He₂³⁺ at a bond length of 2, lowest σu state: a lower bound from the local energy, built term by term

An electron moves around two fixed nuclei on the z axis: A, of charge 2, at z = −1, and B, of charge 2, at z = 1. Its distances are a from A and b from B. E is the lowest level with angular momentum 0 about the z axis that is odd in z. In atomic units, without the constant Coulomb energy between A and B,
  H = −∇²/2 + V, with V = −2/a − 2/b.
A large variational calculation gives E ≈ −2.78220 (computed), and the continuum for this symmetry starts at 0. The task is to prove a lower bound without a basis set.

The configurations are |a − b| ≤ 2 ≤ a + b. Let c = (a² + b² − 4)/(2ab), the cosine of the angle between the directions to A and B. Also z = (a² − b²)/4. The lowest state is unique and has no nodes beyond those that its symmetry forces, so it is χ times a function of a and b that is symmetric in a and b, where χ = z. As ∇²χ = 0, ∇²(χf) = χΔf, where Δf = ∇²f + 2∇χ·∇f/χ. Then
  |∇a|² = 1, |∇b|² = 1, ∇a·∇b = c, Δa = 2/(az) + 4/a, Δb = 4/b − 2/(bz).

The local energy of φ = χ exp(−S) is
  W = Hφ/φ = V + ΔS/2 − |∇S|²/2.
For any state ψ of this form, integration by parts gives ⟨ψ|H − W|ψ⟩ = ∫|∇ψ − ψ∇φ/φ|²/2 ≥ 0, so E ≥ inf W (Barta's inequality). Here S must be finite inside the region. It may have cusps, but no kink across a surface, which would add a delta function to W. W is concave in the coefficients of S, so optimizing them is a convex problem with one constraint for each configuration, and only a few constraints are active. Adding a multiple of f to S changes W at the rate Δf/2 − ∇S·∇f. It can raise the best bound by at most its coefficient times the sum of these rates, weighted by the active constraints' Lagrange multipliers. Limits are for ε → 0⁺. Where W diverges, the constraint is that its leading coefficient is not negative, and the rates are those of that coefficient. The rates use the printed coefficients. Multipliers and optimized values are only computed. The multipliers add up to 1, apart from those where W diverges, and negligible ones are left out. “Proved” means that W ≥ the bound, with its denominators cleared, was verified rigorously for all configurations by Bernstein subdivision. Proved bounds are rounded down, and the gaps and their percentages come from the bounds and E as printed.

Start with S = α(a + b), for which
  W = α/(az) − α/(bz) + 2(α − 1)/a + 2(α − 1)/b − α² − α²c.
With α = 2, E ≥ −8 is proved, which leaves a gap of 5.2 to the computed E.
At the optimum, the active constraints are:
  (1) a = 1/ε + 2, b = 1/ε (far away, on the axis, on the side of B): W → −2α², multiplier 1
  (2) a = 2 + ε, b = ε (at B): εW → α − 2, multiplier 8

Each new term comes from a scan of simple ones, with constants sized from the variational wave function. Every candidate in turn is added, with all the coefficients roughly optimized, and one is picked by how much of the gap it closes, with a penalty for a long Δf. The other candidates shown are sampled afterwards, favouring those that gain, but leaving out any that beat it or nearly tie. Pairs of the candidates shown are tried too, though some may be skipped. A pair is kept only if it looks clearly better than those tried that include the term picked and have no tiny coefficient. The search also tries dropping a term that it added earlier, or changing any constant in it. These tries are reported only when they are adopted.

Round 1. About 30 candidates are tried for a term βf, including these:
  f = ab/(1 + a + b).
  f = 1/(a² + b²), Δf = −4(8 + a² + b²)/(a² + b²)³.
  f = ln(2 + ab), Δf = −(24 − 10a² + 8ab − 10b² − 3a³b − 3ab³)/(ab(2 + ab)²).
  f = a/(5 + a) + b/(5 + b), Δf = 2/(az(5 + a)) + 4/(a(5 + a)) − 2/(z(5 + a)²) − 6/(5 + a)² + 2a/(5 + a)³ − 2/(bz(5 + b)) + 4/(b(5 + b)) + 2/(z(5 + b)²) − 6/(5 + b)² + 2b/(5 + b)³.
With all the coefficients optimized again:
  f | rates at (1), (2) | weighted sum | best β | bound
  ab/(1 + a + b) | −2, 0.67 | 3.4 | 1.7 | −3.5
  1/(a² + b²) | 0, 0 | 0 | no gain (meaning under about 1% of what is left to gain)
  ln(2 + ab) | 0, 1 | 8 | 1.2 | −3.4
  a/(5 + a) + b/(5 + b) | 0, 0.2 | 1.6 | 13 | −3.1
Keep a/(5 + a) + b/(5 + b), so that S = α(a + b) + β(a/(5 + a) + b/(5 + b)).
With β = 13 and α = −0.38, E ≥ −3.08 is proved, which leaves a gap of 0.30.
At the optimum, the active constraints are:
  (1) a = 2.28, b = 0.4 (on the side of B): multiplier 0.87
  (2) a = 1.6, b = 0.4 (between A and B, on the side of B): multiplier 0.13

Round 2. About 30 candidates are tried for a term γf, including these:
  f = (a − b)², Δf = 4a/(bz) − 4b/(az) + 20 − 8a/b − 8b/a − 4c.
  f = 1/(a + b), Δf = −2/(ab(a + b)).
  f = ln(a + b), Δf = −(4 − 3a² − 6ab − 3b²)/(ab(a + b)²).
  f = ln(20 + a² + b²), Δf = 4(104 + 3a² + 3b²)/(20 + a² + b²)².
With all the coefficients optimized again:
  f | rates at (1), (2) | weighted sum | best γ | bound
  (a − b)² | −5.3, 11 | −3.2 | −0.075 | −2.920
  1/(a + b) | 0.25, −0.78 | 0.12 | 0.40 | −3.065
  ln(a + b) | −0.42, 1.6 | −0.16 | −0.47 | −3.052
  ln(20 + a² + b²) | −0.105, 0.512 | −0.025 | −4.3 | −2.967
Keep (a − b)², so that S = α(a + b) + β(a/(5 + a) + b/(5 + b)) + γ(a − b)².
With γ = −0.07, β = 6 and α = 0.626, E ≥ −2.923 is proved, which leaves a gap of 0.14.
At the optimum, the active constraints are:
  (1) a = 2.65, b = 0.65 (on the axis, on the side of B): multiplier 0.64
  (2) a = 1.715, b = 0.285 (between A and B, on the side of B): multiplier 0.36

Round 3. Try other constants in the term a/(5 + a) + b/(5 + b), written as a/(k + a) + b/(k + b):
  k = 1: −3.030
  k = 2: −2.973
  k = 10: −2.889
Keep k = 10, so that S = α(a + b) + β(a/(10 + a) + b/(10 + b)) + γ(a − b)².
With γ = −0.07, β = 18 and α = −0.01, E ≥ −2.893 is proved, which leaves a gap of 0.11.
At the optimum, the active constraints are:
  (1) a = 2.52, b = 0.63 (on the side of B): multiplier 0.7
  (2) a = 1.735, b = 0.265 (between A and B, on the side of B): multiplier 0.3

Round 4. About 25 candidates are tried for a term δf, including these:
  f = ab/(2 + ab), Δf = −2(24 − 10a² + 4ab − 10b² − a³b − ab³)/(ab(2 + ab)³).
  f = a/(0.5 + a) + b/(0.5 + b), Δf = 2/(az(0.5 + a)) + 4/(a(0.5 + a)) − 2/(z(0.5 + a)²) − 6/(0.5 + a)² + 2a/(0.5 + a)³ − 2/(bz(0.5 + b)) + 4/(b(0.5 + b)) + 2/(z(0.5 + b)²) − 6/(0.5 + b)² + 2b/(0.5 + b)³.
  f = ln(a + b).
  f = b/(2 + a) + a/(2 + b), Δf = −2/(bz(2 + a)) + 4/(b(2 + a)) − 2b/(az(2 + a)²) − 4b/(a(2 + a)²) − 2c/(2 + a)² + 2b/(2 + a)³ + 2/(az(2 + b)) + 4/(a(2 + b)) + 2a/(bz(2 + b)²) − 4a/(b(2 + b)²) − 2c/(2 + b)² + 2a/(2 + b)³.
  f = ab/(5 + ab), Δf = −5(60 − 25a² + 4ab − 25b² − a³b − ab³)/(ab(5 + ab)³).
  f = a²/(0.5 + a) + b²/(0.5 + b), Δf = 4/(z(0.5 + a)) + 10/(0.5 + a) − 2a/(z(0.5 + a)²) − 8a/(0.5 + a)² + 2a²/(0.5 + a)³ − 4/(z(0.5 + b)) + 10/(0.5 + b) + 2b/(z(0.5 + b)²) − 8b/(0.5 + b)² + 2b²/(0.5 + b)³.
  f = ab/(10 + a + b).
With all the coefficients optimized again:
  f | rates at (1), (2) | weighted sum | best δ | bound
  ab/(2 + ab) | −0.61, 0.54 | −0.27 | −0.16 | −2.858
  a/(0.5 + a) + b/(0.5 + b) | −0.64, 0.48 | −0.30 | −0.058 | −2.876
  ln(a + b) | −0.794, 2.17 | 0.095 | 0.82 | −2.821
  b/(2 + a) + a/(2 + b) | −0.44, 1.5 | 0.14 | 0.42 | −2.856
  ab/(5 + ab) | −0.31, 0.35 | −0.11 | −0.76 | −2.839
  a²/(0.5 + a) + b²/(0.5 + b) | −1.6, 4.1 | 0.11 | 0.12 | −2.876
  ab/(10 + a + b) | −0.11, 0.19 | −0.02 | −3.0 | −2.865
Keep ln(a + b), so that S = α(a + b) + β(a/(10 + a) + b/(10 + b)) + γ(a − b)² + δ ln(a + b).
With δ = 0.82, γ = −0.135, β = −1 and α = 1.178, E ≥ −2.822 is proved, which leaves a gap of 0.040.
At the optimum, the active constraints are:
  (1) a = 2.26, b = 0.61 (on the side of B): multiplier 0.842
  (2) a = 1.835, b = 0.165 (between A and B, on the side of B): multiplier 0.15
  (3) a = 52, b = 50 (on the axis, on the side of B): multiplier 0.008

Round 5. About 25 candidates are tried for a term ηf, including these:
  f = ln(2 + a² + b²), Δf = 4(14 + 3a² + 3b²)/(2 + a² + b²)².
  f = b/(0.5 + a) + a/(0.5 + b), Δf = −2/(bz(0.5 + a)) + 4/(b(0.5 + a)) − 2b/(az(0.5 + a)²) − 4b/(a(0.5 + a)²) − 2c/(0.5 + a)² + 2b/(0.5 + a)³ + 2/(az(0.5 + b)) + 4/(a(0.5 + b)) + 2a/(bz(0.5 + b)²) − 4a/(b(0.5 + b)²) − 2c/(0.5 + b)² + 2a/(0.5 + b)³.
  f = ln(1 + (a − b)²), Δf = 2(12 − a² + 2ab − b² − 3a⁴ + 12a³b − 18a²b² + 12ab³ − 3b⁴)/(ab(1 + a² − 2ab + b²)²).
  f = (a − b)⁶, Δf = 6(28 − 9a² + 18ab − 9b²)(a − b)⁴/(ab).
  f = ab/(5 + ab).
  f = a²/(2 + a) + b²/(2 + b), Δf = 4/(z(2 + a)) + 10/(2 + a) − 2a/(z(2 + a)²) − 8a/(2 + a)² + 2a²/(2 + a)³ − 4/(z(2 + b)) + 10/(2 + b) + 2b/(z(2 + b)²) − 8b/(2 + b)² + 2b²/(2 + b)³.
  f = ln(10 + (a − b)²), Δf = 2(120 − 46a² + 92ab − 46b² − 3a⁴ + 12a³b − 18a²b² + 12ab³ − 3b⁴)/(ab(10 + a² − 2ab + b²)²).
With all the coefficients optimized again:
  f | rates at (1), (2), (3) | weighted sum | best η | bound
  ln(2 + a² + b²) | −0.46, 2.2, −0.092 | −0.058 | −0.15 | −2.816
  b/(0.5 + a) + a/(0.5 + b) | 1.3, −2.3, −0.00075 | 0.75 | 0.0043 | −2.819
  ln(1 + (a − b)²) | −0.32, −1.7, −0.00062 | −0.52 | −0.025 | −2.808
  (a − b)⁶ | 86, 360, −0.15 | 130 | 0.00021 | −2.798
  ab/(5 + ab) | −0.24, 1.1, −0.00018 | −0.037 | −0.29 | −2.815
  a²/(2 + a) + b²/(2 + b) | −0.43, 3.0, −4.6 | 0.051 | 0.061 | −2.820
  ln(10 + (a − b)²) | −0.019, −0.18, −0.00022 | −0.043 | −0.71 | −2.789
Keep ln(10 + (a − b)²), so that S = α(a + b) + β(a/(10 + a) + b/(10 + b)) + γ(a − b)² + δ ln(a + b) + η ln(10 + (a − b)²).
With η = −0.71, δ = 0.82, γ = −0.0803, β = −1.1 and α = 1.177, E ≥ −2.7892 is proved, which leaves a gap of 0.0070.
At the optimum, the active constraints are:
  (1) a = 2.24, b = 0.6 (on the side of B): multiplier 0.647
  (2) a = 1.56, b = 1.56 (in the midplane): multiplier 0.27
  (3) a = 1.91, b = 0.09 (between A and B, on the side of B): multiplier 0.08
  (4) a = 50, b = 50 (in the midplane): multiplier 0.003

Round 6. About 20 candidates are tried for a term ζf, including these:
  f = 1/(a² + b²).
  f = ln(5 + ab), Δf = −(60 − 25a² + 8ab − 25b² − 3a³b − 3ab³)/(ab(5 + ab)²).
  f = a²/(0.5 + a) + b²/(0.5 + b).
  f = b/(2 + a) + a/(2 + b).
  f = ab, Δf = −2a/(bz) + 2b/(az) + 4a/b + 4b/a + 2c. It makes ε²W → −2ζ² at a = 1/ε + 2, b = 1/ε, so ζ = 0.
  f = ab/(3 + a + b).
  f = ln(2 + a² + b²).
With all the coefficients optimized again:
  f | rates at (1), (2), (3), (4) | weighted sum | best ζ | bound
  1/(a² + b²) | 0.21, 0.20, −0.73, 0.000019 | 0.13 | 0.0061 | −2.7881
  ln(5 + ab) | −0.200, −0.382, 3.14, −0.0931 | 0.018 | 0.11 | −2.7871
  a²/(0.5 + a) + b²/(0.5 + b) | −0.69, −0.99, 6.2, −4.6 | −0.23 | −0.0098 | −2.7880
  b/(2 + a) + a/(2 + b) | −0.14, 0.044, 0.071, −0.0035 | −0.073 | −0.028 | −2.7877
  ab/(3 + a + b) | −0.19, −0.40, 3.2, −1.2 | 0.021 | 0.060 | −2.7875
  ln(2 + a² + b²) | −0.41, −0.24, 2.2, −0.093 | −0.15 | −0.011 | −2.7875
Keep ln(5 + ab), so that S = α(a + b) + β(a/(10 + a) + b/(10 + b)) + γ(a − b)² + δ ln(a + b) + η ln(10 + (a − b)²) + ζ ln(5 + ab).
With ζ = 0.11, η = −0.75, δ = 0.87, γ = −0.0745, β = −1.65 and α = 1.177, E ≥ −2.7874 is proved, which leaves a gap of 0.0052.

In all, S = 1.177(a + b) − 1.65(a/(10 + a) + b/(10 + b)) − 0.0745(a − b)² + 0.87 ln(a + b) − 0.75 ln(10 + (a − b)²) + 0.11 ln(5 + ab)
gives E ≥ −2.7874. The gap is 0.10% of the first one, and 0.19% of the binding energy. Optimized, all the terms give −2.7871, and leaving out one that was added earlier would give:
  without a/(10 + a) + b/(10 + b): −2.7902
  without (a − b)²: −2.842
  without ln(a + b): −2.823
  without ln(10 + (a − b)²): −2.821